A two-electron InAs quantum dot in a magnetic field

Two electrons move in a continuous plane with ħω₀ = 1 meV of parabolic confinement and a perpendicular field of 0.4 T. InAs is modelled by one band with m* = 0.023, dielectric constant 15.2 and |g*| = 15, taking 1 hartree = 27211.4 meV and μ_B = 0.057884 meV/T as exact. Is the ground state a singlet or a triplet?

Bounds on ε, on energies and on the fields at which levels change order are rounded outwards (lower ones down, upper ones up). Percentages come from the printed bounds.

In meV, ½ħω_c = 0.057884 × 0.4/0.023 = 1.00668, ħω = √(1² + 1.00668²) = 1.41894, and the effective hartree is 27211.4 × 0.023/15.2² = 2.70889. So the relative motion is p² + r²/4 + λ/r with λ = √(2.70889/1.41894) = 1.38170. If λ/r raises its lowest level of angular momentum m by ε, the energy is 1.41894(2 + m + ε) − 1.00668m, less 15 × 0.057884 × 0.4 = 0.34730 for the triplets of odd m. Only m ≥ 0 can win.

In the free state, Bazley gives ε ≥ min(λ/⟨r⟩, 2), and first order ε ≤ λ⟨r⟩/(2m + 1). The tangent 1/r ≥ 3/2a − r²/2a³ leaves an oscillator.
m | ⟨r⟩ | Bazley | a | tangent | first order
0 | √(π/2) | 1.102 | 1.7 | 1.2191 + 1(√0.4375 − 1), so 0.880 | 1.732
1 | (3/2)√(π/2) | 0.734 | 2.2 | 0.9421 + 2(√0.7405 − 1), so 0.663 | 0.866
2 | (15/8)√(π/2) | 0.587 | 2.6 | 0.7971 + 3(√0.8428 − 1), so 0.551 | 0.650

Now let f be that state times n powers of r. Rayleigh–Ritz gives upper bounds, and the inner projection λ/r ≥ λ|g⟩⟨g|r|g⟩⁻¹⟨g|, on the functions g = (free Hamiltonian − energy)f, gives lower ones.
m | at λ = 0 | simple bounds | n = 8
0 | 2.838 | [4.401, 5.296] | [4.67644, 4.67645]
1 | 2.903 | [3.944, 4.132] | [4.05219, 4.05220]
2 | 3.662 | [4.495, 4.585] | [4.55531, 4.55532]
The tangent at a = 2.9 puts m = 3 above 4.410 even with the Zeeman term, and rises by about 0.33 for each further m. So the ground state is the m = 1 triplet, with the m = 2 singlet 0.50311 to 0.50313 meV higher. The simple bounds already decide among the listed m.

The first five m have these energies at other fields, where a higher m may lie lower.
B (T) | ħω | λ | m = 0 | m = 1 | m = 2 | m = 3 | m = 4
0 | √(1 + 0²) = 1.000 | 1.646 | [3.484, 3.485] | [3.953, 3.954] | [4.745, 4.746] | [5.630, 5.631] | [6.555, 6.556]
0.1 | √(1 + 0.2517²) = 1.031 | 1.621 | [3.574, 3.575] | [3.724, 3.725] | [4.378, 4.379] | [4.954, 4.955] | [5.744, 5.745]
0.2 | √(1 + 0.50334²) = 1.1195 | 1.556 | [3.829, 3.830] | [3.694, 3.695] | [4.261, 4.262] | [4.581, 4.582] | [5.291, 5.292]
0.6 | √(1 + 1.510²) = 1.811 | 1.223 | [5.753, 5.754] | [4.710, 4.711] | [5.236, 5.237] | [4.857, 4.858] | [5.576, 5.577]
0.8 | √(1 + 2.013²) = 2.248 | 1.098 | [6.921, 6.922] | [5.501, 5.502] | [6.096, 6.097] | [5.457, 5.458] | [6.271, 6.272]
1.2 | √(1 + 3.020²) = 3.181 | 0.9228 | [9.340, 9.341] | [7.239, 7.240] | [8.035, 8.036] | [6.939, 6.940] | [8.004, 8.005]

These selected pairs of levels provably change order:
m | n | between (T) | width/upper end | time
0 and 1 | 2 | 0.1496 and 0.1538 | 2.7% | 0.29 s
0 and 1 | 3 | 0.15114 and 0.15121 | 0.046% | 0.25 s
0 and 1 | 4 | 0.15116 and 0.15117 | 0.0066% | 0.25 s
1 and 3 | 8 | 0.74783 and 0.74784 | 0.0013% | 0.26 s